Choosing moments to bound the energy of fluorenone in the extended Hubbard model

The molecule is C₁₃H₈O, with the SMILES O=C1c2ccccc2-c2ccccc21. Its 14 heavy atoms, numbered in that order, have one π orbital each, and the 16 bonds are 1–2–…–14, 2–14, 3–8 and 9–14. The Hamiltonian is H = −t Σ hᵢⱼ + Σ εᵢnᵢ + U Σ nᵢ↑nᵢ↓ + V Σ (nᵢ − 1)(nⱼ − 1), where hᵢⱼ = Σσ (c†ᵢσ cⱼσ + h.c.) hops along a bond. Here t = 1, U = 4 and V = 1 on the bonds, so energies are in units of t. The site energy εᵢ is −1 on oxygen 1, and 0 elsewhere.

E₀ is the lowest energy of this finite lattice model with 14 π electrons. Which of eight families of constraints raise a lower bound on it most?

Bounds are rounded outwards (lower ones down, upper ones up). Unless stated otherwise, gaps and percentages come from the printed numbers.

The Hückel levels are −2.550, −1.891, −1.758, −1.314, −1 (twice), −0.705, 0.127, 0.824, 1, 1.317, 1.484, 2.187 and 2.278, so 14 free electrons close a shell below a gap of 0.832, at a total of −20.44. With the interaction, the best determinant found, which breaks spin symmetry with |n↑ − n↓| up to 0.66, gives E₀ ≤ −9.872, and a matrix-product state of bond dimension 200 gives E₀ ≤ −11.658. Their difference, 1.786, serves as the correlation energy.

A ground state makes the matrix ⟨A†B⟩ positive semidefinite for A, B in any list of operators, and has ⟨A†(Σnᵢ − 14)⟩ = 0, so the least ⟨H⟩ under these conditions is a lower bound. The first list has 1, cᵢσ, nᵢ, nᵢ↑nᵢ↓, cᵢ↑cᵢ↓, the spins Sᵢ and their adjoints. Averaging over spin rotations and the symmetry (3↔14, 4↔13, 5↔12, 6↔11, 7↔10, 8↔9) leaves 353 unknown moments, and the bound is −20.206. No state has the optimal moments found. They make atom 2 empty, single and double with probabilities p₀ = 0.000, p₁ = 1.000 and p₂ = 0.000, for which Cauchy–Schwarz limits √(⟨h₁₂⟩² + ⟨h₂₃⟩² + ⟨h₂,₁₄⟩²) to √(8p₁)(√p₀ + √p₂) = 0.00, yet they have √(1.677² + 0.756² + 0.756²) = 1.99.

At atom 2 the equations of motion are
  [c₂↑, H] = −c₁↑ − c₃↑ − c₁₄↑ + 4n₂↓c₂↑ + φc₂↑,
  [n₂↓c₂↑, H] = 4n₂↓c₂↑ + φn₂↓c₂↑ − (n₂↓c₁↑ − S⁻₂c₁↓ + c†₁↓c₂↑c₂↓) − (n₂↓c₃↑ − S⁻₂c₃↓ + c†₃↓c₂↑c₂↓) − (n₂↓c₁₄↑ − S⁻₂c₁₄↓ + c†₁₄↓c₂↑c₂↓),
where φ = (n₁ − 1) + (n₃ − 1) + (n₁₄ − 1) is the potential of the other atoms.
They suggest some of these eight candidates, each taken together with adjoints, spin-rotated images and i ↔ j:
- Hubbard operators: nᵢ↓cᵢ↑ on the 14 atoms
- hops: Σσ c†ᵢσ cⱼσ on the 16 bonds
- singlet pairs: cᵢ↑cⱼ↓ − cᵢ↓cⱼ↑ on the 16 bonds
- spin-dressed electrons: Sᶻᵢcⱼ↑ + S⁻ᵢcⱼ↓ on the 16 bonds
- charge-dressed electrons: nᵢcⱼ↑ on the 16 bonds
- assisted hops: Σσ (nᵢ,−σ − ½)c†ᵢσ cⱼσ on the 16 bonds
- spin-dressed Hubbard operators: Sᶻᵢ(nⱼ↓ − ½)cⱼ↑ + S⁻ᵢ(nⱼ↑ − ½)cⱼ↓ on the 16 bonds
- two-site density matrices: ρ ⪰ 0 on the 16 bonds

Each round tries every candidate left. The table gives the share of the remaining gap that it closes, and the best is kept. A row ends when its family is kept, and too large means over 3500 moments. Nothing tried in round 4 reaches 2%, so we stop there. Figures for sets whose bounds aren't printed use unrounded values.

candidate | round 1 | round 2 | round 3 | round 4
Hubbard operators | 59%
hops | 44% | 31% | 0.4% | 1%
singlet pairs | 31% | 0% | 0% | 0%
spin-dressed electrons | 0% | 8% | 34%
charge-dressed electrons | 47% | 69%
assisted hops | 30% | 1% | <0.1% | 0.3%
spin-dressed Hubbard operators | 0% | 3% | 21% | too large
two-site density matrices | 20% | 2% | 0.1% | 0.1%

round | added | moments | largest block | seconds for the kept set | E₀ ≥ | gap/correlation energy
1 | Hubbard operators | 494 | 16 | 0.09 | −15.149 | 195%
2 | charge-dressed electrons | 1114 | 33 | 0.8 | −12.757 | 62%
3 | spin-dressed electrons | 2133 | 50 | 3.2 | −12.381 | 40%

The spin-dressed electrons work together with the Hubbard operators: they raise the bound by under 0.001 in round 1, but by 0.279 in round 2. Once the Hubbard operators are in, the gain from singlet pairs falls from 2.687 to under 0.001. Leaving one family out of the final set multiplies its gap by 3.6 (Hubbard operators), 4.4 (charge-dressed electrons) and 1.52 (spin-dressed electrons).

Here are some uncertified moments of the optima found, beside the symmetry-averaged trial state's. Spin correlations are left out where the energy needn't fix them yet.

moment | round 1 | round 2 | round 3 | trial state
⟨n₁⟩ | 1.120 | 1.101 | 1.109 | 1.119
⟨n₂⟩ | 0.944 | 0.951 | 0.933 | 0.901
⟨n₃⟩ | 1.012 | 1.007 | 1.011 | 1.021
⟨n₄⟩ | 0.981 | 0.989 | 0.988 | 0.985
⟨n₅⟩ | 0.996 | 0.996 | 0.998 | 1.001
⟨n₁↑n₁↓⟩ | 0.166 | 0.142 | 0.157 | 0.179
⟨n₂↑n₂↓⟩ | 0.146 | 0.129 | 0.123 | 0.104
⟨n₃↑n₃↓⟩ | 0.181 | 0.145 | 0.157 | 0.170
⟨n₄↑n₄↓⟩ | 0.144 | 0.117 | 0.125 | 0.136
⟨n₅↑n₅↓⟩ | 0.150 | 0.122 | 0.129 | 0.144
⟨h₁₂⟩ | 1.388 | 1.292 | 1.327 | 1.461
⟨h₂₃⟩ | 0.825 | 0.790 | 0.741 | 0.614
⟨h₃₄⟩ | 1.169 | 1.070 | 1.088 | 1.123
⟨h₃₈⟩ | 1.042 | 0.940 | 0.959 | 1.047
⟨h₄₅⟩ | 1.250 | 1.154 | 1.143 | 1.153
⟨S₁·S₂⟩ | – | – | −0.402 | −0.455
⟨S₂·S₃⟩ | – | – | −0.153 | −0.078
⟨S₃·S₄⟩ | – | – | −0.291 | −0.267
⟨S₃·S₈⟩ | – | – | −0.216 | −0.227

The mean occupations per one-electron orbital, each rounded on its own, are:

level | round 1 | round 2 | round 3 | trial state
−2.550 | 1.982 | 1.966 | 1.946 | 1.927
−1.891 | 1.968 | 1.928 | 1.917 | 1.910
−1.758 | 1.919 | 1.856 | 1.856 | 1.855
−1.314 | 1.935 | 1.842 | 1.853 | 1.853
−1.000 | 1.819 | 1.685 | 1.716 | 1.773
−0.705 | 1.802 | 1.628 | 1.666 | 1.796
0.127 | 0.436 | 0.579 | 0.484 | 0.311
0.824 | 0.115 | 0.273 | 0.248 | 0.198
1.000 | 0.078 | 0.212 | 0.192 | 0.171
1.317 | 0.049 | 0.139 | 0.141 | 0.144
1.484 | 0.044 | 0.114 | 0.124 | 0.132
2.187 | 0.017 | 0.051 | 0.074 | 0.084
2.278 | 0.015 | 0.042 | 0.066 | 0.075

With the multipliers checked in interval arithmetic, the families kept give −12.381 ≤ E₀ ≤ −11.658. For other values of V, here is the bracket with the first list and Hubbard operators, and the share of it that one more family closes.

V | 0 | 0.5 | 2 | 4
E₀ ≤ | −10.044 | −10.774 | −14.494 | −34.372
E₀ ≥ | −11.393 | −13.036 | −21.500 | −42.527
hops | 0% | 21% | 35% | 43%
singlet pairs | 0% | 0% | 0% | 0%
spin-dressed electrons | 51% | 23% | 1% | 3%
charge-dressed electrons | 19% | 53% | 73% | 57%
assisted hops | 0% | 1% | 2% | 1%
spin-dressed Hubbard operators | 27% | 10% | 1% | 3%
two-site density matrices | 0% | 2% | 3% | 1%